Bounds from concavity in the attractive Hubbard model on a chain with hexagons and four sites per cell at n = 1/4

Spin-½ electrons move on an infinite one-dimensional lattice with sites A, B, C and D in each cell. Each cell's bonds, with the far end's cell offset in brackets, are of three types:
  α: A–D, B–C
  β: C–D, A–B(1)
  γ: B–C(1), D–A(1)
Each site has three bonds.

  H = −Σ_bonds t T_ij + Σ_sites U d_i,

with T_ij = Σ_σ (c†_iσ c_jσ + h.c.), n_i = n_i↑ + n_i↓ and d_i = n_i↑ n_i↓. Here t = 1 and U = −3. There are n = 1/4 electrons per site, or 1 per cell, and e is the ground-state energy per site. What do energy bounds at other values of U prove about w = ⟨∂H/∂U⟩ per site, in any ground state at U = −3?

Bounds on e and w are rounded outwards (lower ones down, upper ones up), and a tiny safety margin can shift even round values. Gaps come from the printed numbers.

Here w = ⟨d_i⟩, averaged over equivalent terms. The ground state at U = −3 is a trial state at any other U, so e(U) ≤ e(−3) + (U + 3)w. A lower bound at a larger U therefore limits w from below, and one at a smaller U from above.

Lower bounds come from Anderson's argument. In a symmetry-averaged state equivalent terms have equal means, so one cell of H − μ Σ n_i has the same mean as any cluster operator h with the same total coefficient for each type of term. That mean is at least the lowest level of h over all particle numbers. All sites are equivalent. The coefficients are optimized on the sites A0 C0 D0 A1, and then on A0 B0 C0 D0 A1 B1 C1 D1, there with T_ij and S_i·S_j allowed on further pairs (S_i the spin at i), in 7 s a point. Sites are named by position, so B1 is site B of cell 1. Upper bounds are from matrix-product states of bond dimension up to 56. The gap between the two is given relative to the energy that the upper bound gains over uncorrelated sites, filled at random so as to minimize just the on-site terms.

At U = −3, with sites numbered from 1 as listed, the coefficients on four sites, at μ = −3.5, round to
  h = −2 T_13 − 2 T_23 − 2 T_34 − 1.33 d_1 − 1.34 d_2 − 8 d_3 − 1.33 d_4 + 2 n_1 + 2 n_2 + 8 n_3 + 2 n_4.
With 0, 1, 2, … electrons the lowest levels are about 0.000, 0.42, 0.000, 1.64, 2.45, 4.15, 4.93, 12.19, 16.00. The proved minimum gives e ≥ [−0.0001 − 3.5]/4 ≥ −0.876.

At U = −6, the coefficients on four sites, at μ = −4.3, round to
  h = −2 T_13 − 2 T_23 − 2 T_34 − 2.27 d_1 − 2.26 d_2 − 17.21 d_3 − 2.26 d_4 + 2 n_1 + 2 n_2 + 11.21 n_3 + 1.99 n_4.
The levels are about 0.000, 0.84, −0.006, 1.44, 1.40, 3.00, 2.88, 9.04, 10.40. The proved minimum gives e ≥ [−0.0056 − 4.3]/4 ≥ −1.077. A separate certificate, not shown, has less rounded coefficients, and its own minimum over all particle numbers gives −1.076.

The table's other lower bounds, including all those on 8 sites, come from separate certificates that are not shown. Unless stated otherwise, what follows uses the better lower bound in each row.
U | lower bound, 4 sites | lower bound, 8 sites | upper bound | uncorrelated sites | gap
−12 | −1.662 | −1.636 | – | – | –
−9 | −1.347 | −1.307 | – | – | –
−6 | −1.076 | −1.020 | −0.966 | −0.750 | 25%
−4.5 | −0.966 | −0.909 | – | – | –
−3 | −0.876 | −0.829 | −0.733 | −0.375 | 27%
−2.25 | −0.838 | −0.802 | – | – | –
−1.5 | −0.805 | −0.780 | −0.670 | −0.188 | 23%
−0.75 | −0.776 | −0.764 | – | – | –
0 | −0.751 | −0.751 | – | – | –

The chords from U = −3 are:
  to −12: w ≤ (−0.733 + 1.636)/9 ≤ 0.101
  to −9: w ≤ (−0.733 + 1.307)/6 ≤ 0.096
  to −6: w ≤ (−0.733 + 1.020)/3 ≤ 0.096
  to −4.5: w ≤ (−0.733 + 0.909)/1.5 ≤ 0.118
  to −2.25: w ≥ (−0.802 + 0.733)/0.75 ≥ −0.092
  to −1.5: w ≥ (−0.780 + 0.733)/1.5 ≥ −0.032
  to −0.75: w ≥ (−0.764 + 0.733)/2.25 ≥ −0.014
  to 0: w ≥ (−0.751 + 0.733)/3 ≥ −0.006
So −0.006 ≤ w ≤ 0.096, from U = 0 and −9. The trial state has 0.055 (uncertified). With four sites the range is −0.006 to 0.103. The short chord to −2.25 is not the best, and over so small a step the gap 0.096 amounts to 0.13 in w. The lower limit adds nothing to the obvious w ≥ 0.

At U = −6 the best chords go to −3 and −12: w ≥ (−0.829 + 0.966)/3 ≥ 0.045 and w ≤ (−0.966 + 1.636)/6 ≤ 0.112, against 0.095 in the trial state.
At U = −1.5 the best chords go to 0 and −6: w ≥ (−0.751 + 0.670)/1.5 ≥ −0.054 and w ≤ (−0.670 + 1.020)/4.5 ≤ 0.078, against 0.030 in the trial state.
These two ranges overlap, so they do not prove that w changes at all. Concavity also fills in the table: e(−2.625) is at least the average of −0.829 and −0.802, so at least −0.816, and at most −0.733 + 0.375 × (0.096) ≤ −0.697.